# Squares built from the electrons' equations of motion: H₄⁻ as a straight chain with spacing 0.80 Å

H₄⁻, as a straight chain with spacing 0.80 Å. We keep all 5 electrons, in 4 atom-centred combinations of ROHF/cc-pVDZ orbitals of the doublet. They are 1 = s(H1), 2 = s(H2), 3 = s(H3), 4 = s(H4). Only the Coulomb integrals (pp|qq) are kept, and the mean field of the others is included in h.

H = Σ h_pq E_pq + ½ Σ (pq|rs) (E_pq E_rs − δ_qr E_ps), where E_pq = a†_p↑ a_q↑ + a†_p↓ a_q↓. It is defined by these rounded integrals, in units of 10 millihartree, with h_pq = h_qp and (pq|rs) = (qp|rs) = (rs|pq). Any others are zero.
h11 = −129, h22 = −161, h33 = −161, h44 = −129, h12 = −37, h13 = 14, h14 = −7, h23 = −52, h24 = 14, h34 = −37
(11|11) = 57, (11|22) = 43, (11|33) = 28, (11|44) = 19, (22|22) = 87, (22|33) = 52, (22|44) = 28, (33|33) = 87, (33|44) = 43, (44|44) = 57

Proved bounds are rounded outwards, and the gaps between them come from the printed numbers. Means, estimates and other approximate numbers below are rounded one at a time, so a list of them can miss its exact total in the last digit, and one that shows as zero may just be small. The bounds and gains that are used to compare choices come from unrounded coefficients, so a proof with rounded ones can differ from them. Choices that are combined are tuned again together, so their gains do not simply add.

The aim is to bound the lowest energy E of 5 electrons from below, with one pair of squares for each spin orbital. Write a1 = a_1↑, s1↓ = 2 a†_1↓ a_1↓ − 1, z1 = E_11 − 1, T12 = E_12 + E_21 and |A|² = A†A. In these terms,
H = −367 − 10.5 z1 + 5.5 z2 + 5.5 z3 − 10.5 z4 − 37 T12 + 14 T13 − 7 T14 − 52 T23 + 14 T24 − 37 T34 + 28.5 z1² + 43.5 z2² + 43.5 z3² + 28.5 z4² + 43 z1 z2 + 28 z1 z3 + 19 z1 z4 + 52 z2 z3 + 28 z2 z4 + 43 z3 z4

## A trial state

For an upper bound use a Gutzwiller state ψ. Start from the determinant with these molecular orbitals, given as unnormalized combinations of orbitals 1 to 4:
two electrons in each of (20, 17, 5, −4) and (−4, 5, 17, 20)
one up electron in (4, −3, −3, 4)
Expand it in occupations of the original orbitals, and multiply each term by g_p for every doubly occupied p, with g = (0.8, 0.9, 0.9, 0.8).
Summing exactly over its determinants gives, after rounding,
⟨z⟩ ≈ (0.41, 0.09, 0.09, 0.41), with the variances (0.32, 0.45, 0.45, 0.32)
⟨T12⟩ ≈ 1.29, ⟨T13⟩ ≈ −0.39, ⟨T14⟩ ≈ −0.24, ⟨T23⟩ ≈ 1.24, ⟨T24⟩ ≈ −0.39, ⟨T34⟩ ≈ 1.29
and E ≤ −499.06.

## The squares

The commutator [a_p, H] is a sum of hops h_pq a_q, plus a_p times the potential of the other electrons. Take an operator of that form, with adjustable coefficients:
B_p = (φ_p + Δ_p s_p↓) a_p + Σ f_pq a_q, with φ_p = v_p + Σ Λ_pq z_q, and both sums over q ≠ p.
If B_p were exactly [a_p, H − μN], and removing an electron from p and adding one to it each cost a sharp energy w, measured from the chemical potential μ, then w a_p + B_p and w a_p† − B_p† would both annihilate the ground state. Scaling w and B_p together only changes the weight of their squares, so our w needn't be that energy. So let G_p be (|w a_p + B_p|² + |w a_p† − B_p†|²)/4w, plus the same with the spins exchanged. Its terms with six fermion operators cancel, and expanding gives
G_p = w/2 + ½ Σ f_pq (1 − Λ_pq/2w) T_pq + Δ_p (2 z_p² − 1) + (1 + Δ_p/w) φ_p z_p + (Σ f_pq² + Δ_p² + φ_p²)/2w ≥ 0.
We allow an f_pq only where h_pq isn't zero. Then f_pq + f_qp ≈ 2 h_pq would pay for a whole hop, though it is usually best to pay for only part. Each Δ_p takes 2 Δ_p z_p² out of the repulsion, and the constant is least when w² ≈ Σ f_pq² + Δ_p² + v_p². Whatever hopping is left over can still be bounded by filling levels, and whatever repulsion is left over can be dropped, so long as it stays positive.

## Using only each orbital's own repulsion

Begin with every Λ = 0. For charges that add up to zero, the repulsion is at least about 10.7 Σ z², so equal Δ could be at most about 5.4. Tuning all the coefficients numerically, and keeping the best of five attempts after rounding, gives
w1 = 6.1, B1 = (−4.3 + 4 s1↓) a1 − 4 a2 + 1.2 a3 + 0.7 a4
w2 = 15.6, B2 = (−1.7 + 6.1 s2↓) a2 − 10.1 a1 − 9.6 a3 + 3 a4
w3 = 15.6, B3 = (−1.7 + 6.1 s3↓) a3 + 3 a1 − 9.6 a2 − 10.1 a4
w4 = 6.1, B4 = (−4.3 + 4 s4↓) a4 + 0.7 a1 + 1.2 a2 − 4 a3

Expanded and rounded, without the terms that round to zero, these give
G1 ≈ 3.3 − 7.1 z1 − 2 T12 + 0.6 T13 + 0.4 T14 + 8 z1²
G2 ≈ 9.5 − 2.4 z2 − 5.1 T12 − 4.8 T23 + 1.5 T24 + 12.2 z2²
G3 ≈ 9.5 − 2.4 z3 + 1.5 T13 − 4.8 T23 − 5.1 T34 + 12.2 z3²
G4 ≈ 3.3 − 7.1 z4 + 0.4 T14 + 0.6 T24 − 2 T34 + 8 z4²

What the unrounded G leave is
H − Σ G ≈ −392.7 − 3.4 z1 + 7.9 z2 + 7.9 z3 − 3.4 z4 − 30 T12 + 11.9 T13 − 7.7 T14 − 42.4 T23 + 11.9 T24 − 30 T34 + 20.5 z1² + 31.3 z2² + 31.3 z3² + 20.5 z4² + 43 z1 z2 + 28 z1 z3 + 19 z1 z4 + 52 z2 z3 + 28 z2 z4 + 43 z3 z4
Exact elimination shows that its quadratic part W(z), before rounding, is nonnegative for charges that add up to zero, so we can drop the square W(z − m), with the tuned centre m = (0.42, 0.08, 0.08, 0.42), which has the same sum as z. With the unrounded coefficients, that leaves a constant of at least −557.49 and a matrix of terms in the E_pq whose eigenvalues, rounded down, are −7.49, 12.4, 31.73 and 112.04. Filling the lowest gives E ≥ −557.49 − 2·7.49 + 2·12.4 + 31.73 = −515.94.

The lower bound is at most 16.88 below the upper bound. Evaluating each nonnegative part in ψ shows where that slack lies.

| part | slack |
| --- | --- |
| G1 | 1.46 |
| G2 | 1.84 |
| G3 | 1.84 |
| G4 | 1.46 |
| the dropped square W(z − m) | 9.37 |
| the one-electron part, above its minimum | 0.92 |
| rounding of the total and of the rows above | −0.01 |

## Adding the other orbitals' charges

The Δ are limited by the patterns of charges on which W nearly vanishes, and it is smallest on about (−0.7, 1.0, −1.0, 0.7). These squares make each charge fluctuate, but say nothing about how different charges are correlated, so the bound acts as if they fluctuated together in the cheapest way. A term Λ_pq lets G_p limit the covariance of z_p and z_q, so it should help most where the covariance that the bound assumes is furthest from that in ψ. The table has every pair. The last column is the gain from allowing that pair's two Λ (computed, allowing several squares for each orbital, and not proved).

| pair | covariance that the bound assumes | in ψ | gain |
| --- | --- | --- | --- |
| 1–2 | −0.21 | −0.22 | 1.65 |
| 1–3 | 0.21 | −0.05 | 2.99 |
| 1–4 | −0.14 | −0.06 | 1.95 |
| 2–3 | −0.30 | −0.19 | 2.47 |
| 2–4 | 0.21 | −0.05 | 2.99 |
| 3–4 | −0.21 | −0.22 | 1.65 |

A pair can help with others though not alone, so we start from all those in the table, and leave out each in turn, smallest gain first, if 90% of their combined gain remains. With several squares still allowed, all the pairs in the table would together gain about 4.06, and 2–3 and 2–4 alone give 3.90 of that. Tuning again as before, with just one G for each orbital, gives
w1 = 16.3, B1 = (−11.6 + 10.6 s1↓) a1 − 10.7 a2 + 3 a3 + 1.8 a4
w2 = 12.5, B2 = (5.7 + 3.5 s2↓ − 9.2 z3 − 14.1 z4) a2 − 8.1 a1 − 10.4 a3 + 3.6 a4
w3 = 22.2, B3 = (−2.4 + 9.6 s3↓ + 5 z2) a3 + 4.1 a1 − 12.1 a2 − 14.5 a4
w4 = 6.7, B4 = (−4.8 + 4.3 s4↓ − z2) a4 + 0.7 a1 + 1.3 a2 − 4.4 a3

Expanded and rounded, without the terms that round to zero, these give
G1 ≈ 9 − 19.1 z1 − 5.4 T12 + 1.5 T13 + 0.9 T14 + 21.2 z1²
G2 ≈ 12 + 7.3 z2 − 4.2 z3 − 6.4 z4 − 4.1 T12 − 7.1 T23 + 2.8 T24 + 7 z2² + 3.4 z3² + 8 z4² − 11.8 z2 z3 − 18 z2 z4 + 10.4 z3 z4
G3 ≈ 12.1 − 0.5 z2 − 3.4 z3 + 2.1 T13 − 5.4 T23 − 7.3 T34 + 0.6 z2² + 19.2 z3² + 7.2 z2 z3
G4 ≈ 3.8 + 0.7 z2 − 7.9 z4 + 0.4 T14 + 0.7 T24 − 2.2 T34 + 0.1 z2² + 8.6 z4² − 1.6 z2 z4

What the unrounded G leave is
H − Σ G ≈ −403.9 + 8.6 z1 − 2 z2 + 13.1 z3 + 3.8 z4 − 27.6 T12 + 10.5 T13 − 8.3 T14 − 39.5 T23 + 10.5 T24 − 27.6 T34 + 7.3 z1² + 35.9 z2² + 20.9 z3² + 11.9 z4² + 43 z1 z2 + 28 z1 z3 + 19 z1 z4 + 56.6 z2 z3 + 47.7 z2 z4 + 32.6 z3 z4
Exact elimination shows that its quadratic part W(z), before rounding, is nonnegative for charges that add up to zero, so we can drop the square W(z − m), with the tuned centre m = (0.43, 0.07, 0.06, 0.44), which has the same sum as z. With the unrounded coefficients, that leaves a constant of at least −563.67 and a matrix of terms in the E_pq whose eigenvalues, rounded down, are −5.3, 15.45, 31.37 and 106.14. Filling the lowest gives E ≥ −563.67 − 2·5.3 + 2·15.45 + 31.37 = −512.

The lower bound is at most 12.94 below the upper bound. Evaluating each nonnegative part in ψ shows where that slack lies.

| part | slack |
| --- | --- |
| G1 | 3.87 |
| G2 | 3.65 |
| G3 | 2.72 |
| G4 | 1.67 |
| the dropped square W(z − m) | 0.15 |
| the one-electron part, above its minimum | 0.87 |
| rounding of the total and of the rows above | 0.01 |

## Result

So −512.00 ≤ E ≤ −499.06 is proved for this Hamiltonian. The window is 12.94 wide (about 129 millihartree). Diagonalizing in floating point gives E ≈ −499.38, which isn't part of the proof.

# The same method for H₄⁻ as a straight chain with spacing 1.00 Å

H₄⁻, as a straight chain with spacing 1.00 Å. We keep all 5 electrons, in 4 atom-centred combinations of ROHF/cc-pVDZ orbitals of the doublet. They are 1 = s(H1), 2 = s(H2), 3 = s(H3), 4 = s(H4). Only the Coulomb integrals (pp|qq) are kept, and the mean field of the others is included in h.

H = Σ h_pq E_pq + ½ Σ (pq|rs) (E_pq E_rs − δ_qr E_ps), where E_pq = a†_p↑ a_q↑ + a†_p↓ a_q↓. It is defined by these rounded integrals, in units of 10 millihartree, with h_pq = h_qp and (pq|rs) = (qp|rs) = (rs|pq). Any others are zero.
h11 = −125, h22 = −154, h33 = −154, h44 = −125, h12 = −26, h13 = 9, h14 = −4, h23 = −33, h24 = 9, h34 = −26
(11|11) = 59, (11|22) = 39, (11|33) = 24, (11|44) = 16, (22|22) = 79, (22|33) = 46, (22|44) = 24, (33|33) = 79, (33|44) = 39, (44|44) = 59

The aim is to bound the lowest energy E of 5 electrons from below, with one pair of squares for each spin orbital. Write a1 = a_1↑, s1↓ = 2 a†_1↓ a_1↓ − 1, z1 = E_11 − 1, T12 = E_12 + E_21 and |A|² = A†A. In these terms,
H = −370 − 16.5 z1 − 5.5 z2 − 5.5 z3 − 16.5 z4 − 26 T12 + 9 T13 − 4 T14 − 33 T23 + 9 T24 − 26 T34 + 29.5 z1² + 39.5 z2² + 39.5 z3² + 29.5 z4² + 39 z1 z2 + 24 z1 z3 + 16 z1 z4 + 46 z2 z3 + 24 z2 z4 + 39 z3 z4

## A trial state

For an upper bound use a Gutzwiller state ψ. Start from the determinant with these molecular orbitals, given as unnormalized combinations of orbitals 1 to 4:
two electrons in each of (50, 38, 11, −9) and (−9, 11, 38, 50)
one up electron in (25, −21, −21, 25)
Expand it in occupations of the original orbitals, and multiply each term by g_p for every doubly occupied p, with g = (0.7, 0.9, 0.9, 0.7).
Summing exactly over its determinants gives, after rounding,
⟨z⟩ ≈ (0.41, 0.09, 0.09, 0.41), with the variances (0.31, 0.45, 0.45, 0.31)
⟨T12⟩ ≈ 1.29, ⟨T13⟩ ≈ −0.39, ⟨T14⟩ ≈ −0.22, ⟨T23⟩ ≈ 1.22, ⟨T24⟩ ≈ −0.39, ⟨T34⟩ ≈ 1.29
and E ≤ −454.39.

## Using only each orbital's own repulsion

Begin with every Λ = 0. For charges that add up to zero, the repulsion is at least about 11.09 Σ z², so equal Δ could be at most about 5.5. Tuning all the coefficients numerically, and keeping the best of five attempts after rounding, gives
w1 = 8.4, B1 = (−5.8 + 5.4 s1↓) a1 − 5.5 a2 + 1.6 a3 + 0.8 a4
w2 = 13.7, B2 = (−1.5 + 5.5 s2↓) a2 − 9.1 a1 − 8.2 a3 + 2.7 a4
w3 = 13.7, B3 = (−1.5 + 5.5 s3↓) a3 + 2.7 a1 − 8.2 a2 − 9.1 a4
w4 = 8.3, B4 = (−5.8 + 5.4 s4↓) a4 + 0.8 a1 + 1.6 a2 − 5.5 a3

Expanded and rounded, without the terms that round to zero, these give
G1 ≈ 4.5 − 9.5 z1 − 2.8 T12 + 0.8 T13 + 0.4 T14 + 10.8 z1²
G2 ≈ 8.3 − 2.1 z2 − 4.6 T12 − 4.1 T23 + 1.4 T24 + 11 z2²
G3 ≈ 8.3 − 2.1 z3 + 1.4 T13 − 4.1 T23 − 4.6 T34 + 11 z3²
G4 ≈ 4.5 − 9.6 z4 + 0.4 T14 + 0.8 T24 − 2.8 T34 + 10.8 z4²

What the unrounded G leave is
H − Σ G ≈ −395.6 − 7 z1 − 3.4 z2 − 3.4 z3 − 6.9 z4 − 18.7 T12 + 6.9 T13 − 4.8 T14 − 24.8 T23 + 6.9 T24 − 18.7 T34 + 18.7 z1² + 28.5 z2² + 28.5 z3² + 18.7 z4² + 39 z1 z2 + 24 z1 z3 + 16 z1 z4 + 46 z2 z3 + 24 z2 z4 + 39 z3 z4
Exact elimination shows that its quadratic part W(z), before rounding, is nonnegative for charges that add up to zero, so we can drop the square W(z − m), with the tuned centre m = (0.42, 0.08, 0.08, 0.42), which has the same sum as z. With the unrounded coefficients, that leaves a constant of at least −513.59 and a matrix of terms in the E_pq whose eigenvalues, rounded down, are −1.61, 10.88, 23.82 and 70.53. Filling the lowest gives E ≥ −513.59 − 2·1.61 + 2·10.88 + 23.82 = −471.23.

The lower bound is at most 16.84 below the upper bound.

| part | slack |
| --- | --- |
| G1 | 1.84 |
| G2 | 1.69 |
| G3 | 1.69 |
| G4 | 1.84 |
| the dropped square W(z − m) | 8.80 |
| the one-electron part, above its minimum | 0.96 |
| rounding of the total and of the rows above | 0.02 |

## Adding the other orbitals' charges

The Δ are limited by the patterns of charges on which W nearly vanishes, and it is smallest on about (−0.7, 1.0, −1.0, 0.7). The table has every pair. The last column is the gain from allowing that pair's two Λ (computed, allowing several squares for each orbital, and not proved).

| pair | covariance that the bound assumes | in ψ | gain |
| --- | --- | --- | --- |
| 1–2 | −0.21 | −0.21 | 1.57 |
| 1–3 | 0.21 | −0.04 | 2.84 |
| 1–4 | −0.15 | −0.05 | 1.95 |
| 2–3 | −0.30 | −0.19 | 2.35 |
| 2–4 | 0.21 | −0.04 | 2.84 |
| 3–4 | −0.21 | −0.21 | 1.57 |

A pair can help with others though not alone, so we start from all those in the table, and leave out each in turn, smallest gain first, if 90% of their combined gain remains. With several squares still allowed, all the pairs in the table would together gain about 3.88, and 2–3 and 2–4 alone give 3.72 of that. Tuning again as before, with just one G for each orbital, gives
w1 = 18.3, B1 = (−12.8 + 11.6 s1↓) a1 − 12.2 a2 + 3.4 a3 + 1.6 a4
w2 = 10.3, B2 = (5.3 + 2.9 s2↓ − 8.9 z3 − 13 z4) a2 − 6.9 a1 − 8.7 a3 + 3.2 a4
w3 = 20, B3 = (−2.2 + 8.8 s3↓ + 4.5 z2) a3 + 3.7 a1 − 10.4 a2 − 13.2 a4
w4 = 8.9, B4 = (−6.3 + 5.6 s4↓ − 1.4 z2) a4 + 0.8 a1 + 1.8 a2 − 5.9 a3

Expanded and rounded, without the terms that round to zero, these give
G1 ≈ 10.2 − 20.9 z1 − 6.1 T12 + 1.7 T13 + 0.8 T14 + 23.2 z1²
G2 ≈ 10.5 + 6.8 z2 − 4.6 z3 − 6.7 z4 − 3.5 T12 − 6.2 T23 + 2.6 T24 + 5.8 z2² + 3.8 z3² + 8.2 z4² − 11.4 z2 z3 − 16.7 z2 z4 + 11.2 z3 z4
G3 ≈ 10.7 − 0.5 z2 − 3.2 z3 + 1.9 T13 − 4.6 T23 − 6.6 T34 + 0.5 z2² + 17.6 z3² + 6.5 z2 z3
G4 ≈ 5 + z2 − 10.3 z4 + 0.4 T14 + T24 − 3 T34 + 0.1 z2² + 11.2 z4² − 2.3 z2 z4

What the unrounded G leave is
H − Σ G ≈ −406.3 + 4.4 z1 − 12.8 z2 + 2.2 z3 + 0.5 z4 − 16.5 T12 + 5.5 T13 − 5.2 T14 − 22.2 T23 + 5.4 T24 − 16.5 T34 + 6.3 z1² + 33.1 z2² + 18.1 z3² + 10.1 z4² + 39 z1 z2 + 24 z1 z3 + 16 z1 z4 + 50.9 z2 z3 + 42.9 z2 z4 + 27.8 z3 z4
Exact elimination shows that its quadratic part W(z), before rounding, is nonnegative for charges that add up to zero, so we can drop the square W(z − m), with the tuned centre m = (0.43, 0.07, 0.07, 0.43), which has the same sum as z. With the unrounded coefficients, that leaves a constant of at least −520.18 and a matrix of terms in the E_pq whose eigenvalues, rounded down, are 0.53, 13.91, 23.77 and 65.1. Filling the lowest gives E ≥ −520.18 + 2·0.53 + 2·13.91 + 23.77 = −467.53.

The lower bound is at most 13.14 below the upper bound.

| part | slack |
| --- | --- |
| G1 | 3.97 |
| G2 | 3.45 |
| G3 | 2.51 |
| G4 | 2.05 |
| the dropped square W(z − m) | 0.25 |
| the one-electron part, above its minimum | 0.90 |
| rounding of the total and of the rows above | 0.01 |

## Result

So −467.53 ≤ E ≤ −454.39 is proved for this Hamiltonian. The window is 13.14 wide (about 131 millihartree). Diagonalizing in floating point gives E ≈ −454.74, which isn't part of the proof.

# The same method for H₄⁻ as a straight chain with spacing 1.85 Å

H₄⁻, as a straight chain with spacing 1.85 Å. We keep all 5 electrons, in 4 atom-centred combinations of ROHF/cc-pVDZ orbitals of the doublet. They are 1 = s(H1), 2 = s(H2), 3 = s(H3), 4 = s(H4). Only the Coulomb integrals (pp|qq) are kept, and the mean field of the others is included in h.

H = Σ h_pq E_pq + ½ Σ (pq|rs) (E_pq E_rs − δ_qr E_ps), where E_pq = a†_p↑ a_q↑ + a†_p↓ a_q↓. It is defined by these rounded integrals, in units of 10 millihartree, with h_pq = h_qp and (pq|rs) = (qp|rs) = (rs|pq). Any others are zero.
h11 = −101, h22 = −121, h33 = −121, h44 = −101, h12 = −8, h13 = 3, h14 = −1, h23 = −9, h24 = 3, h34 = −8
(11|11) = 56, (11|22) = 27, (11|33) = 15, (11|44) = 10, (22|22) = 62, (22|33) = 29, (22|44) = 15, (33|33) = 62, (33|44) = 27, (44|44) = 56

The aim is to bound the lowest energy E of 5 electrons from below, with one pair of squares for each spin orbital. Write a1 = a_1↑, s1↓ = 2 a†_1↓ a_1↓ − 1, z1 = E_11 − 1, T12 = E_12 + E_21 and |A|² = A†A. In these terms,
H = −321 − 21 z1 − 19 z2 − 19 z3 − 21 z4 − 8 T12 + 3 T13 − T14 − 9 T23 + 3 T24 − 8 T34 + 28 z1² + 31 z2² + 31 z3² + 28 z4² + 27 z1 z2 + 15 z1 z3 + 10 z1 z4 + 29 z2 z3 + 15 z2 z4 + 27 z3 z4

## A trial state

For an upper bound use a Gutzwiller state ψ. Start from the determinant with these molecular orbitals, given as unnormalized combinations of orbitals 1 to 4:
two electrons in each of (10, 7, 2, −2) and (−2, 2, 7, 10)
one up electron in (10, −9, −9, 10)
Expand it in occupations of the original orbitals, and multiply each term by g_p for every doubly occupied p, with g = (0.4, 0.6, 0.6, 0.4).
Summing exactly over its determinants gives, after rounding,
⟨z⟩ ≈ (0.33, 0.17, 0.17, 0.33), with the variances (0.26, 0.33, 0.33, 0.26)
⟨T12⟩ ≈ 1.16, ⟨T13⟩ ≈ −0.43, ⟨T14⟩ ≈ −0.22, ⟨T23⟩ ≈ 1.12, ⟨T24⟩ ≈ −0.43, ⟨T34⟩ ≈ 1.16
and E ≤ −336.73.

## Using only each orbital's own repulsion

Begin with every Λ = 0. For charges that add up to zero, the repulsion is at least about 12.9 Σ z², so equal Δ could be at most about 6.5. Tuning all the coefficients numerically, and keeping the best of five attempts after rounding, gives
w1 = 10.1, B1 = (−6.2 + 7.1 s1↓) a1 − 6.3 a2 + 2.3 a3 − 0.6 a4
w2 = 13.6, B2 = (−2.7 + 6.1 s2↓) a2 − 8.5 a1 − 8 a3 + 3 a4
w3 = 13.6, B3 = (−2.7 + 6.1 s3↓) a3 + 3 a1 − 8 a2 − 8.5 a4
w4 = 10.1, B4 = (−6.2 + 7.1 s4↓) a4 − 0.6 a1 + 2.3 a2 − 6.3 a3

Expanded and rounded, without the terms that round to zero, these give
G1 ≈ 4.6 − 10.6 z1 − 3.2 T12 + 1.2 T13 − 0.3 T14 + 14.2 z1²
G2 ≈ 7.7 − 3.9 z2 − 4.3 T12 − 4 T23 + 1.5 T24 + 12.2 z2²
G3 ≈ 7.7 − 3.9 z3 + 1.5 T13 − 4 T23 − 4.3 T34 + 12.2 z3²
G4 ≈ 4.6 − 10.6 z4 − 0.3 T14 + 1.2 T24 − 3.2 T34 + 14.2 z4²

What the unrounded G leave is
H − Σ G ≈ −345.5 − 10.4 z1 − 15.1 z2 − 15.1 z3 − 10.4 z4 − 0.6 T12 + 0.4 T13 − 0.4 T14 − T23 + 0.4 T24 − 0.6 T34 + 13.8 z1² + 18.8 z2² + 18.8 z3² + 13.8 z4² + 27 z1 z2 + 15 z1 z3 + 10 z1 z4 + 29 z2 z3 + 15 z2 z4 + 27 z3 z4
Exact elimination shows that its quadratic part W(z), before rounding, is nonnegative for charges that add up to zero, so we can drop the square W(z − m), with the tuned centre m = (0.36, 0.14, 0.14, 0.36), which has the same sum as z. With the unrounded coefficients, that leaves a constant of at least −392.61 and a matrix of terms in the E_pq whose eigenvalues, rounded down, are 8.19, 8.73, 8.79 and 10.93. Filling the lowest gives E ≥ −392.61 + 2·8.19 + 2·8.73 + 8.79 = −349.98.

The lower bound is at most 13.25 below the upper bound.

| part | slack |
| --- | --- |
| G1 | 2.21 |
| G2 | 1.36 |
| G3 | 1.36 |
| G4 | 2.21 |
| the dropped square W(z − m) | 5.71 |
| the one-electron part, above its minimum | 0.41 |
| rounding of the total and of the rows above | −0.01 |

## Adding the other orbitals' charges

The Δ are limited by the patterns of charges on which W nearly vanishes, and it is smallest on about (−0.7, 1.0, −1.0, 0.7). The table has every pair. The last column is the gain from allowing that pair's two Λ (computed, allowing several squares for each orbital, and not proved).

| pair | covariance that the bound assumes | in ψ | gain |
| --- | --- | --- | --- |
| 1–2 | −0.19 | −0.15 | 1.26 |
| 1–3 | 0.19 | −0.05 | 1.82 |
| 1–4 | −0.13 | −0.06 | 1.16 |
| 2–3 | −0.27 | −0.13 | 1.38 |
| 2–4 | 0.19 | −0.05 | 1.82 |
| 3–4 | −0.19 | −0.15 | 1.26 |

A pair can help with others though not alone, so we start from all those in the table, and leave out each in turn, smallest gain first, if 90% of their combined gain remains. With several squares still allowed, all the pairs in the table would together gain about 2.55, and 2–3 and 2–4 alone give 2.45 of that. Tuning again as before, with just one G for each orbital, gives
w1 = 17, B1 = (−10.7 + 12.3 s1↓) a1 − 10.4 a2 + 3.4 a3 − 1.1 a4
w2 = 8.7, B2 = (3 + 3.4 s2↓ − 7.2 z3 − 10 z4) a2 − 5.3 a1 − 7 a3 + 2.6 a4
w3 = 15.3, B3 = (−3.4 + 8 s3↓ + 2.2 z2) a3 + 3 a1 − 8.1 a2 − 9.3 a4
w4 = 10.5, B4 = (−6.6 + 7.6 s4↓ − z2) a4 − 0.7 a1 + 2.1 a2 − 6.3 a3

Expanded and rounded, without the terms that round to zero, these give
G1 ≈ 7.6 − 18.4 z1 − 5.2 T12 + 1.7 T13 − 0.6 T14 + 24.6 z1²
G2 ≈ 7 + 4.2 z2 − 2.5 z3 − 3.4 z4 − 2.7 T12 − 4.9 T23 + 2 T24 + 6.8 z2² + 3 z3² + 5.7 z4² − 10 z2 z3 − 13.9 z2 z4 + 8.3 z3 z4
G3 ≈ 7.4 − 0.5 z2 − 5.2 z3 + 1.5 T13 − 3.8 T23 − 4.7 T34 + 0.2 z2² + 16 z3² + 3.4 z2 z3
G4 ≈ 4.6 + 0.6 z2 − 11.4 z4 − 0.4 T14 + 1.1 T24 − 3.2 T34 + 15.2 z4² − 1.7 z2 z4

What the unrounded G leave is
H − Σ G ≈ −347.5 − 2.6 z1 − 23.3 z2 − 11.3 z3 − 6.2 z4 − 0.2 T12 − 0.2 T13 − 0.1 T14 − 0.3 T23 − 0.1 T24 − 0.2 T34 + 3.4 z1² + 24 z2² + 12 z3² + 7.1 z4² + 27 z1 z2 + 15 z1 z3 + 10 z1 z4 + 35.7 z2 z3 + 30.6 z2 z4 + 18.7 z3 z4
Exact elimination shows that its quadratic part W(z), before rounding, is nonnegative for charges that add up to zero, so we can drop the square W(z − m), with the tuned centre m = (0.33, 0.41, −0.03, 0.29), which has the same sum as z. With the unrounded coefficients, that leaves a constant of at least −412.47 and a matrix of terms in the E_pq whose eigenvalues, rounded down, are 12.5, 13.3, 13.3 and 13.32. Filling the lowest gives E ≥ −412.47 + 2·12.5 + 2·13.3 + 13.3 = −347.57.

The lower bound is at most 10.84 below the upper bound.

| part | slack |
| --- | --- |
| G1 | 3.83 |
| G2 | 2.52 |
| G3 | 1.65 |
| G4 | 2.46 |
| the dropped square W(z − m) | 0.24 |
| the one-electron part, above its minimum | 0.13 |
| rounding of the total and of the rows above | 0.01 |

## Result

So −347.57 ≤ E ≤ −336.73 is proved for this Hamiltonian. The window is 10.84 wide (about 108 millihartree). Diagonalizing in floating point gives E ≈ −337.08, which isn't part of the proof.